Ground-state energy of a 6:1 mixture of parallel dipoles with Z = 1 and 3 in 2 dimensions

Classical parallel dipoles of the species P and Q, with moments Z = 1 and 3, fill a plane in the proportions 6:1. The pair energy is Z_i Z_j/r³. The dipoles are normal to the plane, and there is one per unit area on average. Bound E₀, the infimum of the energy per formula unit P₆Q over all periodic arrangements, with any cell.

Bounds are rounded outwards (lower ones down, upper ones up). Gaps and other differences come from the printed bounds.

Write 1/r³ = (2/√π) ∫ √τ exp(−τr²) dτ. Each Gaussian is nonnegative and so is its transform, so it contributes at least the larger of 0 and ½[(81/7)π/τ − 15], from the mean density and ΣZ² = 15. They cross at τ = (27/35)π. Integrating gives Onsager's smearing bound, E₀ ≥ (4π/3) × 15 × (27/35)^(3/2) ≥ 42.57.

A crystal with the energy ε per particle at density 1 has ερ^(3/2) at density ρ. Coexisting crystals at equal pressure then have the mean energy ⟨ε^(2/5)⟩^(5/2), so the table gives ε^(2/5). It has the pure crystals and the best compounds tried (overall or for this composition), whose free parameters are tuned within a range.
formula | structure type | if unmixed | change | value, at most
P | triangular | – | – | 1.816362
Q | triangular | – | – | 4.374208
PQ | checkerboard | 3.095285 | −0.0082 | 3.087073
PQ | alternating rows (b/a = 1.3) | 3.095285 | −0.0067 | 3.088551
PQ₂ | double rows (b/a = 4.1) | 3.521593 | −0.0059 | 3.515678
P₂Q | double rows (b/a = 2.43) | 2.668977 | −0.012 | 2.657267
P₂Q | centred honeycomb | 2.668977 | −0.011 | 2.657773
P₄Q | squares in squares | 2.327931 | −0.011 | 2.317304
P₆Q | triangles in triangles | 2.181769 | 0.085 | 2.266713
The lowest combination with the right composition is 2 P + P₄Q, with E ≤ 48.791. Here P₄Q is p4mm with a = 2.308, Q at (0, 0), P at (0.209, 1/2).

More generally, replace each pair energy by a smooth h_ij(r) that is no larger. If the matrix of Fourier transforms ĥ_ij(k) is positive semidefinite, the sum of h over all pairs and self-pairs is a sum of squares over k, so keeping k = 0 alone gives E₀ ≥ [Σ n_i n_j ĥ_ij(0)/7 − Σ n_i h_ii(0)]/2, where n = 6, 1. A semidefinite program takes h_ij as a Gaussian-smoothed pair energy plus a polynomial in r² times a Gaussian, and interval arithmetic verifies it. Its dual is the relaxed optimum, a set of neighbour shells (uncertified, and counted only above 0.02 neighbours) that no crystal need have. The table has the nearest shell of each kind of pair. Gaps are relative to the size of the upper bound.
method | P around P | Q around P | Q around Q | lower bound | gap | seconds (per Gaussian width)
Gaussians | – | – | – | 42.57 | 13% | –
degree 3 | 4.65 at 0.99 | 1.97 at 1.33 | – | 48.364 | 0.88% | 0.2
degree 7 | 4.55 at 1.00 | 1.27 at 1.23 | – | 48.578 | 0.44% | 0.3
degree 15 | 4.53 at 1.00 | 1.24 at 1.22 | 2.17 at 2.63 | 48.597 | 0.40% | 0.6
degree 25 | 4.53 at 1.00 | 1.24 at 1.22 | 1.87 at 2.54 | 48.599 | 0.39% | 1.3
So 48.599 ≤ E₀ ≤ 48.791. For comparison, P has 6 P around P at 0.98; P₄Q has 2 P around P at 0.95, 2 Q around P at 1.25 and 4 Q around Q at 2.31.

Do the species mix? For one species with Z = 1 at density 1, the same method proves an energy ε of at least 4.4463725 per particle. By scaling, a fully separated state, whatever its crystals, has E ≥ 7[Σ n (Z²ε)^(2/5)/7]^(5/2) ≥ 49.217, and the pure crystals above give E ≤ 49.218. The combination above is lower, so mixing saves between 0.426 and 0.619 per formula unit.